A lower bound from overlapping impurity models for a 16-site piece of the square lattice in the Hubbard model

The sites, with one orbital each, lie on a square grid:

     1                   2   3
 4   5   6   7   8   9  10  11
12  13  14              15  16

The 19 nearest-neighbour bonds are 2–3, 4–5–…–11, 12–13–14, 15–16, 1–5, 2–10, 3–11, 4–12, 5–13, 6–14, 10–15 and 11–16. The Hamiltonian is H = −t Σ hᵢⱼ + U Σ nᵢ↑nᵢ↓, where hᵢⱼ = Σσ (c†ᵢσ cⱼσ + h.c.) hops along a bond. Here t = 1 and U = 2, so energies are in units of t.

We bound E₀, the lowest energy of this finite lattice model with 15 electrons, by writing H as small impurity models plus free electrons.

Bounds are rounded outwards (lower ones down, upper ones up). Gaps and their percentages come from the printed numbers.

The one-electron levels are ±2.597, ±2.543, ±1.613, ±1.083, ±1, ±0.797, ±0.585 and ±0.186, so 15 free electrons leave an open shell, with one in the orbital at −0.186. The best determinant found gives −13.734 and a matrix-product state of bond dimension 320 gives E₀ ≤ −14.751. The difference, 1.017, serves as the correlation energy.

Let P be the spin-summed density matrix of free electrons at a temperature τ. For τ = 0.5, the best of seven tried for single sites, the chemical potential is −0.15 and the occupations, each rounded from its full value, are 1.98 (×2), 1.90, 1.73, 1.69, 1.57, 1.41, 1.03, 0.67, 0.37, 0.26, 0.18, 0.16, 0.06 and 0.01 (×2). In P, site i is tied to just one other orbital, its bath fᵢ ∝ Σ Pᵢⱼcⱼ over j ≠ i. Since 2n↑n↓ = (n − 1)² + (n − 1), we take from H, for each site, the two-orbital piece (nᵢ − 1)² − vΣσ(c†ᵢσfᵢσ + h.c.) + a(nᵢ − 1) + b(Σσ f†ᵢσfᵢσ − 1), with fᵢ normalized. What remains has no interaction, and the lowest energies of all the parts add up to a lower bound, although the fᵢ overlap. A piece's lowest energy is taken over all electron numbers. Below, fᵢ is row i of 100P, rounded and without its smallest entries, for the first of the equivalent sites; v, a and b are tuned; and the slack is the piece's mean in the symmetry-averaged trial state less its bound.

sites | fᵢ ∝ | v | a | b | energy ≥ | slack
1 | 58c₅ − 16c₁₂ − 14c₁₄ − 7c₇ + 3c₄ | 0.33 | 0.45 | 0.21 | −0.3368 | 0.059
2, 15 | 54c₃ + 43c₁₀ − 21c₁₆ − 6c₈ + 4c₁₁ | 0.39 | 0.49 | 0.28 | −0.4401 | 0.104
3, 16 | 54c₂ + 49c₁₁ − 21c₁₅ − 12c₉ + 3c₇ + 3c₁₀ | 0.5 | 0.35 | 0.17 | −0.6236 | 0.067
4 | 55c₁₂ + 42c₅ − 20c₁₄ + 4c₁₃ + 3c₁ | 0.37 | 0.44 | 0.25 | −0.3989 | 0.097
5 | 58c₁ + 42c₄ + 37c₆ + 28c₁₃ − 5c₈ + 3c₁₂ | 0.64 | 0.25 | 0.16 | −0.8756 | 0.078
6 | 52c₇ + 48c₁₄ + 37c₅ − 17c₁₂ − 9c₉ + 3c₈ + 3c₁₃ | 0.47 | 0.51 | 0.34 | −0.5697 | 0.091
7 | 56c₈ + 52c₆ − 12c₁₃ − 8c₁₀ − 7c₁ + 3c₃ + 3c₉ + 3c₁₆ | 0.38 | 0.46 | 0.25 | −0.4169 | 0.084
8 | 57c₉ + 56c₇ − 8c₁₄ − 6c₂ − 6c₁₅ − 5c₅ + 4c₁₂ + 3c₆ + 3c₁₀ − 3c₁₁ | 0.47 | 0.43 | 0.26 | −0.5697 | 0.077
9 | 57c₈ + 49c₁₀ − 12c₃ − 12c₁₆ − 9c₆ + 3c₇ + 3c₁₃ | 0.41 | 0.51 | 0.28 | −0.4692 | 0.082
10 | 49c₉ + 43c₂ + 43c₁₅ + 27c₁₁ − 8c₇ + 3c₃ + 3c₈ + 3c₁₆ | 0.43 | 0.38 | 0.16 | −0.5029 | 0.110
11 | 49c₃ + 49c₁₆ + 27c₁₀ + 4c₂ + 4c₁₅ − 3c₈ | 0.33 | 0.4 | 0.21 | −0.3335 | 0.127
12 | 55c₄ + 48c₁₃ − 17c₆ − 16c₁ + 4c₈ + 3c₅ | 0.42 | 0.36 | 0.16 | −0.4842 | 0.073
13 | 51c₁₄ + 48c₁₂ + 28c₅ − 12c₇ + 4c₄ + 3c₆ + 3c₉ | 0.41 | 0.35 | 0.16 | −0.4664 | 0.110
14 | 51c₁₃ + 48c₆ − 20c₄ − 14c₁ − 8c₈ | 0.46 | 0.41 | 0.26 | −0.5510 | 0.065

The 16 pieces add up to at least −8.1022. H's one-body matrix less theirs has eigenvalues e = −2.254, −2.109, −1.387, −0.909, −0.760, −0.585, −0.551, −0.546, −0.545, −0.541 (twice), −0.506, −0.482, −0.111, 0.755 and 0.842, and the remainder is Σ e(n − 1) over those orbitals, plus (U/2)(15 − 16) = −1. With 15 electrons Σ e(n − 1) is at least −7.426, so E₀ ≥ −1 − 7.426 − 8.1022 = −16.5282. The 16 pieces' slacks add up to 1.395, which is 78% of the 1.7772 between this and the upper bound.

With P unrounded, τ sets how far the baths reach. A piece can also be a bond with its baths (orthogonalized to it and each other), any one-body terms and tuned shares of U. Each bound is found and verified in about 0.2 s for sites and 1.4 s for bonds, and gaps are shares of the correlation energy.

τ | neighbours' share of Σ Pᵢⱼ², i ≠ j | E₀ ≥ from 16 sites | gap | E₀ ≥ from 19 bonds | gap
0.1 | 82% | −16.999 | 221% | −15.922 | 115%
0.2 | 85% | −16.812 | 203% | −15.800 | 103%
0.3 | 88% | −16.625 | 184% | −15.693 | 93%
0.5 | 94% | −16.514 | 173% | −15.565 | 80%
0.7 | 97% | −16.657 | 187% | −15.523 | 76%
1 | 99% | −16.946 | 216% | −15.554 | 79%
2 | 99.8% | −17.357 | 256% | −15.694 | 93%

Without baths, the bounds and gaps are −20.624 (577%) for sites, −19.026 (420%) for bonds, −17.511 (271%) for triples and −16.141 (137%) for connected sets of four. At best, −15.523 ≤ E₀ ≤ −14.751. At other U, the best of those temperatures give:

U | best determinant | E₀ ≤ | τ | E₀ ≥ from sites | gap | τ | E₀ ≥ from bonds | gap
0.5 | −18.874 | −18.943 | 0.2 | −19.339 | 574% | 0.2 | −19.118 | 254%
1 | −17.131 | −17.405 | 0.3 | −18.244 | 306% | 0.3 | −17.808 | 147%
4 | −9.155 | −11.008 | 0.7 | −14.227 | 174% | 1 | −12.327 | 71%
8 | −5.659 | −7.407 | 2 | −11.636 | 242% | 2 | −9.403 | 114%